Local energies of the spin-1 Heisenberg bond-alternating chain with a staggered field along z

Each cell n ∈ ℤ has spins aₙ and bₙ of length 1 (ħ = 1), and

H = Σₙ [aₙ·bₙ + 1.5 bₙ·aₙ₊₁ + 0.5 aᶻₙ − 0.5 bᶻₙ].

Bound the ground-state energy per cell, e, by Barta's inequality with Jastrow functions.

Bounds are rounded outwards (lower ones down, upper ones and ⟨H⟩ up), but a fraction's decimal after ≈ is rounded to the nearest. Gaps come from the printed bounds.

Turning every aₙ by π about z leaves no positive off-diagonal element. The ground state is then nonnegative, so for any ψ > 0, e is an average of the local energy Hψ/ψ per cell over configurations, and at least its minimum. For spins of length s and z component m, put ψ = φ Π √binomial(2s, s + m). A step from m to m ± 1 then contributes s ∓ m in place of a square root. A pattern lists the sites in the order a₁, b₁, a₂, … and repeats. In patterns, +, 0 and − are m = 1, 0 and −1.

For φ = 1 the local energy is 2.5 on ++, −2 on +0, −6.5 on +−, −3 on 0+, −8.5 on −+ and −5.75 on 0+−+, and a search of all patterns finds nothing lower than −8.5.

For φ = Πₙ u^(bᶻₙ) v^((aᶻₙ)² + (bᶻₙ)²), lowering aᶻₙ and raising bᶻₙ multiplies φ by u v^(−2aᶻₙ + 2bᶻₙ + 2); lowering bᶻₙ and raising aᶻₙ₊₁, by u⁻¹ v^(−2bᶻₙ + 2aᶻₙ₊₁ + 2) (with the values before the move).

pattern | local energy | at u = 7/5, v = 7/5
++ | 2.5 | 2.5000
+0 | 0.5 − 2.5u | −3.0000
+− | −1.5 − 5uv⁻² | −5.0714
0+ | −0.5 − 2.5u⁻¹ | −2.2857
00 | −1.25(u⁻¹v² + uv²) | −5.1800
−+ | −3.5 − 5u⁻¹v⁻² | −5.3222

Each piece of the local energy depends on at most two consecutive spins, so a configuration is a path through overlapping words, and the lowest is a cycle. The table shows a few, including the lowest from a search of them all, the pattern −+, so e ≥ −3651/686 ≈ −5.3222.

For φ = Πₙ u^(bᶻₙ) v^(aᶻₙbᶻₙ) w^(bᶻₙaᶻₙ₊₁), lowering aᶻₙ and raising bᶻₙ multiplies φ by u v^(aᶻₙ − bᶻₙ − 1) w^(−bᶻₙ₋₁ + aᶻₙ₊₁); lowering bᶻₙ and raising aᶻₙ₊₁, by u⁻¹ v^(−aᶻₙ + bᶻₙ₊₁) w^(bᶻₙ − aᶻₙ₊₁ − 1).

pattern | local energy | at u = 5/3, v = 3/4, w = 3/5
++ | 2.5 | 2.5000
+0 | 0.5 − uw − 1.5uv | −2.3750
+− | −1.5 − 2uvw² − 3uv²w | −4.0875
0+ | −0.5 − u⁻¹w − 1.5u⁻¹v | −1.5350
00 | −0.5(u⁻¹v⁻¹ + uv⁻¹) − 0.75(u⁻¹w⁻¹ + uw⁻¹) | −4.3444
−+ | −3.5 − 2u⁻¹vw² − 3u⁻¹v²w | −4.4315
++−− | −0.5 − 1.5(u⁻¹v⁻²w + uv⁻²w) | −4.1267
+−−+ | 0.5 − u⁻¹vw⁻² − uvw⁻² | −4.2222
0+−0 | −1.25 − 2.5u⁻¹w − 0.375(u⁻¹v²w⁻¹ + uv⁻²w⁻¹) | −4.2128

With words of four spins, the search finds no cycle below the pattern −+, so e ≥ −4.4315.

A matrix-product state of bond dimension 32 gives e ≤ −4.2243. Each row below optimizes one factor for every product of z components of its type, but for the conserved total, whose factor affects only ⟨H⟩ and is tuned for that. Distances count places in the order above. The factors printed above were simplified, so a row of the same type can do better. A gap is the distance to −4.2243 as a fraction of |e| ≈ 4.2243.

products | factors | e ≥ | gap | some lowest patterns | ⟨H⟩ in ψ | time without ⟨H⟩
one site | 3 | −5.247 | 24% | +−, 00, −+ | −2.509 | 0.01 s
pairs, distance ≤ 1 | 5 | −4.365 | 3.3% | 00, −+, ++−− | −3.674 | 0.02 s
pairs, distance ≤ 2 | 7 | −4.365 | 3.3% | 00, −+, ++−− | −3.580 | 0.02 s
pairs, distance ≤ 3 | 9 | −4.330 | 2.5% | 00, −+, ++−− | −3.737 | 0.1 s
degree ≤ 4, distance ≤ 1 | 11 | −4.303 | 1.9% | +−, 00, −+ | −3.713 | 0.03 s
degree ≤ 4, distance ≤ 2 | 27 | −4.293 | 1.6% | +−, 00, −+ | −3.642 | 0.2 s

So local energies and that state give −4.293 ≤ e ≤ −4.2243. The lower bound comes from the optimized factors of the row “degree ≤ 4, distance ≤ 2”, by a separate certificate that is not printed. For comparison, locally translation-invariant density matrices on six spins give e ≥ −4.2343 (1 s), a gap of 0.0100, which is 6.9 times narrower than the 0.0687 of local energies. Altogether, with those density matrices, −4.2343 ≤ e ≤ −4.2243.